Umbrella motion of arsine

Let x measure the pyramidal distortion at As in arsine (SMILES [AsH3]), as mass-weighted distance from planarity along a relaxed path, in units of 1.4 √u Å. In cm⁻¹, on the whole line,

H = −8.6 d²/dx² + V, V = −26780x² + 12870x⁴.

V was fitted to CCSD(T)/def2-TZVPP energies for |x| ≤ 1.2 (rms error 400 cm⁻¹); the rounded numbers define H. Bound the lowest even and odd levels, E₀ and E₁, and their difference δ. All claims are about this model, not about experiment.

Bounds, including derived ones and any figure marked "at most", are rounded outwards (lower ones down, upper ones up). Ratios and the percentage come from the printed numbers.

V has minima of −13931.0 at x = ±1.020, with harmonic quantum 1357. A tangent to V as a function of x² is an oscillator that lies under it:

V ≈ −13933 + 1.9552x² + 12870(x² − 1.04048)².

Dropping the last term gives E₀ ≥ −13929, from −13933.0 + √(8.6·1.9552). That falls short of the best upper bound below by 99.7% of the zero-point energy, 674.5. The tangent at x² = 1.0411 gives E₁ ≥ −13913, from −13949.7 + 3√(8.6·17.914).

Bazley and Fox keep part of what was dropped: R² ≥ RPR for any projector P. For that take

V = −28957.5 + 11830x² + 12870(x² − 1.5)².

Its oscillator has states |n⟩ at −28957.5 + 318.964(2n + 1), and R = x² − 1.5 has ⟨n|R|n⟩ = 0.01348(2n + 1) − 1.5 and ⟨n + 2|R|n⟩ = 0.01348√((n + 1)(n + 2)). The rest of V is 12870R². With P on the first N states of a given parity, only finitely many levels move. For N = 1, R|0⟩ = −1.487|0⟩ + 0.01907|2⟩, so the even block is

[−199, −365; −365, −27358],

with lowest eigenvalue at least −27363; the first unmoved even level is −26090. The smaller of the two bounds E₀, and is still below the tangent bound. Upper ends in the table are Ritz values in the same N + 1 states.

The width, and δ, are taken from the bounds on E₀ and E₁ before rounding.

N | E₀ | width of E₀ | δ | time
1 | [−27363, −1357] | 26000 | ≤ 26000 | 10 ms
9 | [−17237, −12038] | 5200 | ≤ 4900 | 20 ms
18 | [−13256.557, −13256.507] | 0.050 | ≤ 0.046 | 30 ms
27 | [−13256.51456, −13256.51455] | 4.9×10⁻⁸ | ≤ 4.3×10⁻⁸ | 40 ms
36 | [−13256.51456, −13256.51455] | 6.4×10⁻¹⁴ | ≤ 5.7×10⁻¹⁴ | 60 ms
45 | [−13256.51456, −13256.51455] | 1.6×10⁻¹⁹ | ≤ 1.9×10⁻¹⁹ | 80 ms
54 | [−13256.51456, −13256.51455] | 1.9×10⁻²⁵ | [4.60635×10⁻²⁰, 4.60640×10⁻²⁰] | 100 ms

The two brackets separate at N = 54. At N = 18 the lower bound on E₀ is off by at most 0.043 and the upper one by at most 0.0076. The last row also gives E₂ in [−11924.743, −11924.742] and E₃ in [−11924.743, −11924.742]. Since E₀ < V(0) = 0, the ground state of arsine dips at planarity; the higher eigenvalues of the last row's matrices show that exactly 24 levels lie below the barrier. The splitting is 1.3809×10⁻⁹ to 1.3810×10⁻⁹ Hz. The semiclassical estimate 1357·exp(−50.637)/√(eπ) = 4.74×10⁻²⁰, with the barrier integral at the harmonic level, is 1.03 times δ.

With the same V and other masses, and R chosen afresh for each:

change | kinetic coefficient | N | E₀ | δ | lower end/4.60635×10⁻²⁰
D for H throughout | 4.46 | 70 | [−13444.5, −13444.4] | [2.2707×10⁻²⁹, 2.2708×10⁻²⁹] | 4.93×10⁻¹⁰
T for H throughout | 3.08 | 96 | [−13526.4, −13526.3] | [4.0209×10⁻³⁶, 4.0210×10⁻³⁶] | 8.73×10⁻¹⁷

Gaps and ratios use the printed bounds unless stated. Intermediate decimals and uncertified values are each rounded from full precision. The final bounds are the row N = 54, and the worked block is the row N = 1.